Moment hierarchy for the spin-1/2 Heisenberg model on a modulated face-centred cubic lattice, J = (0.3, 1)

Spins 1/2 sit on an infinite face-centred cubic lattice with a periodic pattern of couplings. Its 3D cell has four sites (A1 to A4), and A2(−1,0,−1) is A2 shifted by (−1,0,−1) cells. Each cell's 24 bonds form two symmetry classes:
class 1, J₁ = 0.3: A1–A2, A1–A2(−1,0,−1), A1–A3, A1–A3(0,1,−1), A1–A4, A1–A4(−1,1,0), A2–A3, A2–A3(1,1,0), A2–A4, A2–A4(0,1,1), A3–A4, A3–A4(−1,0,1) (making separate nets)
class 2, J₂ = 1: A1–A2(−1,0,0), A1–A2(0,0,−1), A1–A3(0,1,0), A1–A3(0,0,−1), A1–A4(−1,0,0), A1–A4(0,1,0), A2–A3(1,0,0), A2–A3(0,1,0), A2–A4(0,1,0), A2–A4(0,0,1), A3–A4(−1,0,0), A3–A4(0,0,1) (making a connected net)
H = Σ J Sᵢ·Sⱼ counts each bond once, with ħ = 1. Bound the ground-state energy per site, e.

Bounds and proved ranges are rounded outwards (lower ends down, upper ends up), and a tiny safety margin can shift even round values. Gaps and percentages come from the printed numbers.

Let c₁, c₂ be the means of ⟨S·S⟩ over each class. Then e = 0.9 c₁ + 3c₂. Squares give a first bound. Their four-spin terms cancel by S×S = iS, and an unbonded pair is given its extreme S·S.
Let S be A1's spin, and L₁ the sum over A2, A2(−1,0,−1), A3, A3(0,1,−1), A4, A4(−1,1,0) and L₂ the sum over A2(−1,0,0), A2(0,0,−1), A3(0,1,0), A3(0,0,−1), A4(−1,0,0), A4(0,1,0). For U = −3.5 S − 0.1 L₁ − 0.5 L₂ + iS×(0.1 L₁ + L₂) and V = 1.7 + S·(0.1 L₁ + L₂),
  0 ≤ U†·U + V² = 12.0775 + 1.71 S·L₁ + 11.9 S·L₂ + 0.0175 L₁² + 0.25 L₁·L₂ + L₂².
On average S·L₁ = 6c₁, S·L₂ = 6c₂, L₁² ≤ 9 + 12c₁, L₁·L₂ ≤ 6 + 12c₂ and L₂² ≤ 9 + 12c₁, so 22.47 c₁ + 74.4 c₂ ≥ −22.735.
Multiplying by 0.04032 gives e ≥ −0.91668 + R, with the remainder R = −0.006 c₁ + 0.0002 c₂ (rounded away from zero). Since c₁ ≤ 1/4 and c₂ ≥ −3/4, R ≥ −0.00165. So e ≥ −0.9184.

Any state bounds e from above. These repeat a unit along the given cell vectors, perhaps with commuting or disjoint gates on top, so that interval arithmetic can evaluate them on the infinite lattice.
optimized unit | repeated by | e ≤
eight unentangled spins | (1,1,0) (1,0,1) (0,1,1) | −0.525 + 10⁻⁶
eight spins with 48 commuting gates exp(−iθSᶻSᶻ), one a bond, in local axes | (1,1,0) (1,0,1) (0,1,1) | −0.6922
one 16-site cluster | (1,1,−2) (1,0,1) (0,1,1) | −0.6265
one 16-site cluster joined by four 4-site gates | (1,1,−2) (1,0,1) (0,1,1) | −0.6746

The matrix ⟨P†Q⟩ over any list of operators is positive semidefinite in every state. A ground state averaged over symmetries keeps its energy, so entries can be equated under translations and 48 point operations, and many vanish or coincide by spin symmetries and time reversal. Optimizing over the remaining entries, or moments, is a semidefinite program, whose dual certificate is verified in interval arithmetic. The list is centred on A1, with 1 included, and reach is the sum of an operator's sites' distances from the centre, in bonds. For example, with A1, A2, A2(−1,0,0) as sites 0 to 2, the matrix's real part, summed over components, includes
P \ Q | S₀ | S₁ | S₂ | iS₀×S₁ | iS₀×S₂
S₀ | 3/4 | c₁ | c₂ | −c₁ | −c₂
S₁ | c₁ | 3/4 | ⟨S₁·S₂⟩ | c₁ | 0
S₂ | c₂ | ⟨S₁·S₂⟩ | 3/4 | 0 | c₂
iS₀×S₁ | −c₁ | c₁ | 0 | 3/8 − (1/2)c₁ | (1/2)⟨S₁·S₂⟩
iS₀×S₂ | −c₂ | 0 | c₂ | (1/2)⟨S₁·S₂⟩ | 3/8 − (1/2)c₂

rung | operators added (how many) | moments | e ≥ | relative gap to −0.6922 | uncertified c₁, c₂ | seconds
1 | Sᵢ to reach 1 (13) | 7 | −1.5751 | 128% | 0.750, −0.750 | <0.1
2 | Sᵢ to reach 2 (55) | 29 | −1.5751 | 128% | 0.750, −0.750 | <0.1
3 | Sᵢ·Sⱼ on bonds to reach 2 (36) | 67 | −0.9039 | 31% | 0.140, −0.343 | <0.1
4 | Sᵢ×Sⱼ on bonds to reach 3 (120) | 394 | −0.7625 | 10% | 0.176, −0.307 | 0.7
5 | rank-2 SᵢSⱼ on bonds to reach 2 (36) | 394 | −0.7625 | 10% | 0.176, −0.307 | 0.7
6 | products of spins two steps apart to reach 2 (252) | 1297 | −0.7498 | 8.3% | 0.171, −0.301 | 4
7 | Sᵢ to reach 3 (147) | 1342 | −0.7421 | 7.2% | 0.172, −0.299 | 6
Rank 2 is the symmetric traceless part of the tensor product, and pairs two steps apart get all three products. Three-spin products live on connected triples, as Sᵢ(Sⱼ·Sₖ) and Sᵢ·(Sⱼ×Sₖ). The levels of a six-arm star require 6c₂ ≥ −2, but rungs 1, 2 and 3 have −4.500, −4.500 and −2.058. Rung 4 has −1.842.

Starting from rung 6's −0.7498, each group of operators is either dropped or extended by one shell, and the extensions' gains were used to choose rung 7:
operators | e ≥ if dropped | next reach (how many) | moments | e ≥ if extended
Sᵢ | −0.7650 | 3 (147) | 1342 | −0.7421
Sᵢ·Sⱼ on bonds | −0.7498 | 3 (120) | 1607 | −0.7497
Sᵢ×Sⱼ on bonds | −0.7650 | 4 (216) | 2225 | −0.7491
rank-2 SᵢSⱼ on bonds | −0.7498 | 3 (120) | 1607 | −0.7498
products of spins two steps apart | −0.7625 | not run | – | –
three-spin products | absent | 2 (264) | 1297 | −0.7453
Of the extensions that were run, that of Sᵢ gains most, 0.0077 or 13% of that rung's gap. Adding Sᵢ·Sⱼ on bonds gained 0.6712 at first, but none of that is lost by dropping them now.

Rung 7 raises the −0.9184 worked out above to −0.7421, with a separate certificate that isn't printed. So −0.7421 ≤ e ≤ −0.6922, which is 0.1672 to 0.2171 below the unentangled state's −0.525. Diagonalizing 16 sites with periods (1,1,1) (1,1,−1) (1,−1,1) gives an uncertified −0.5524, which the upper bound rules out for the infinite lattice. Minimizing and maximizing a mean under rung 6 and e ≤ −0.6922 bounds it too.
symmetry-averaged mean | rung 7, uncertified | best trial state | proved range
c₁ | 0.172 | 0.206 | 0.019 to 0.239 (valid, but the solve stopped short)
c₂ | −0.299 | −0.293 | −0.310 to −0.236
S·S on A1–A1(1,0,0) (2 steps) | −0.147 | not run | −0.261 to 0.043
S·S on A1–A2(0,1,0) (2 steps) | −0.150 | not run | −0.249 to 0.011
S·S on A1–A2(1,0,0) (3 steps) | −0.158 | not run | −0.282 to 0.121
S·S on A1–A2(−2,0,0) (3 steps) | 0.149 | not run | ≥ −0.079

At other values of J₁, rung 6 and a state with commuting gates, its repeating unit and angles chosen afresh for each row, give these bounds, beside the rung's uncertified means:
J₁ | e ≥ | e ≤ | relative gap | c₁ | c₂ | S·S on A1–A1(1,0,0)
−0.3 | −1.1291 | −1.0873 | 3.8% | 0.23 | −0.31 | −0.23
−0.1 | −0.9940 | −0.9514 | 4.5% | 0.22 | −0.31 | −0.22
0.1 | −0.8652 | −0.8192 | 5.6% | 0.21 | −0.31 | −0.20
0.5 | −0.6805 | −0.5396 | 26% | 0.02 | −0.24 | 0.02
0.7 | −0.7159 | −0.5852 | 22% | −0.10 | −0.17 | 0.12
1.1 | −0.8687 | −0.7113 | 22% | −0.14 | −0.13 | 0.13